16 s and d bosons between the U(5), O(6) and SU(3) limits: the lowest L = 0 level

In the interacting boson model of a nucleus, 16 bosons occupy one s and five d states. With n_d the number of d bosons, d̃_m = (−1)^m d_(−m) and T_k = [d† × d̃] coupled to rank k,
H = 12 n_d − Q·Q, Q = d†s + s†d̃ − 0.4 (√7/2) T₂,
in units of the quadrupole strength. Bound E, the lowest energy with angular momentum L = 0.

After allowing for any numerical error, bounds are rounded outwards (lower ones down, upper ones up), and gaps come from the printed numbers. In the pair matrices, diagonal elements are rounded down, and the others away from zero.

Q = 0.6 Q′ + 0.4 Q″ mixes generators of O(6) and SU(3), so Q·Q = 0.6 Q′·Q′ + 0.4 Q″·Q″ − 0.42 T₂·T₂. In the labels σ of O(6) and τ of O(5), Q′·Q′ = σ(σ + 4) − τ(τ + 3), while Q″·Q″ = C/2 − 3L(L + 1)/8 with the SU(3) Casimir C = λ² + μ² + λμ + 3λ + 3μ, and T₂·T₂ = [4n_d(n_d + 5) − 4τ(τ + 3) + L(L + 1)]/14. So at L = 0, H = f − 0.6 σ(σ + 4) − 0.2 C, with f = 12.6 n_d + 0.12 n_d² + 0.48 τ(τ + 3), and E is at least the sum of the parts' minima. This L allows τ = 0, 3, 6, 9, 12, … with n_d = τ, τ + 2, …, and f is least at n_d = 0, τ = 0. With σ ≤ 16 and C ≤ 32·35 (at λ = 32, μ = 0), E ≥ 0 − 192 − 224 ≥ −416.00. The first two parts both conserve τ, and together are tridiagonal in n_d, since σ(σ + 4) = 16·20 − P†P with P = d̃·d̃ − s². At τ = 0 the diagonal is (−48, −51.12, −43.68, −25.68, 2.88, 42, 91.68, 151.92, 222.72) and the off-diagonal −0.6·(√2400, √5096, √7128, √7920, √7280, √5400, √2856, √608), with no eigenvalue below −117.59. Next, τ = 3 has none below −98.16, τ = 6 none below −60.39 and τ = 9 none below −5.37, nor do the remaining τ. So E ≥ −117.59 − 224 ≥ −341.59.

H is also a sum over 120 pairs, once one-body terms are shared among 15 partners. On the pair states (s², d²) of spin 0, (sd, d²) of spin 2 and d² of spin 4, the pair Hamiltonian, rounded so that its lowest eigenvalues can only fall, is [−0.6667, −4.4722; −4.4722, 0.8693], [−1.6187, 1.4967; 1.4967, 1.5493] and 1.2693, with lowest eigenvalues ≥ −4.4364, −2.214 and 1.2693. So E ≥ 120·(−4.4364) ≥ −532.37. Fixing ⟨L·L⟩ = 0 gives −345.72. That optimum is no state, since its unrounded moments give ⟨|d†s − s†d̃|²⟩ ≈ −284 and ⟨T₃·T₃⟩ ≈ −40.

Squares of one-body operators can't be negative, so they can be subtracted from H first, as can any multiple of L·L, which vanishes in this sector. The best choice, rounded, is O₁†·O₁ + 0.81 T₃·T₃ + 0.389 L·L, with O₁ = −0.21 d†s + 0.3 s†d̃ + 0.07 (√7/2) T₂. The pair matrices become [−0.6961, −4.1904; −4.1904, 7.3126], [−2.0053, 1.4849; 1.4849, 2.1154] and −2.4852, with lowest eigenvalues ≥ −2.4879, −2.4847 and −2.4852. So E ≥ 120·(−2.4879) ≥ −298.55. Unrounded, the bound is −298.31. Reoptimized, it falls to −299.92 without the squares of rank 2 and −301.46 without T₃·T₃, while any other one kind can be left out to these digits.

The lowest L = 0 states of the three symmetry limits, and diagonalization (915 states), give upper bounds. The relaxations' moments are uncertified.
source | bound on E | ⟨n_d⟩ | ⟨n_d²⟩ | ⟨Q·Q⟩
U(5) vibrator | ≤ −79.99 | 0 | 0 | 80.00
O(6) γ-soft rotor | ≤ −242.45 | 7.06 | 54.26 | 327.16
SU(3) rotor | ≤ −244.91 | 10.32 | 110.34 | 368.79
diagonalization | ≤ −291.69 | 7.00 | 53.37 | 375.68
with squares (40 ms) | ≥ −298.31 | 6.85 | 54.18 | 380.49
pairs and L·L (30 ms) | ≥ −345.72 | 5.72 | 91.60 | 414.41
So −298.31 ≤ E ≤ −291.69, with the lower bound from the unrounded squares, which aren't printed. Relative to the quadrupole energy 375.68, the gaps are 33% for the separate Casimirs, 13% for the tridiagonal bound, 14% for pairs with ⟨L·L⟩ fixed and 1.8% with squares.

Two lower bounds and the upper bound, for even L up to 8:
L | tridiagonal | with squares | E ≤
0 | −341.59 | −298.31 | −291.69
2 | −336.15 | −295.98 | −288.66
4 | −327.14 | −290.50 | −281.68
6 | −314.60 | −281.83 | −270.92
8 | −298.59 | −269.83 | −256.55
E(2) − E(0) lies between −4.29 and 9.65, so these bounds don't order the two.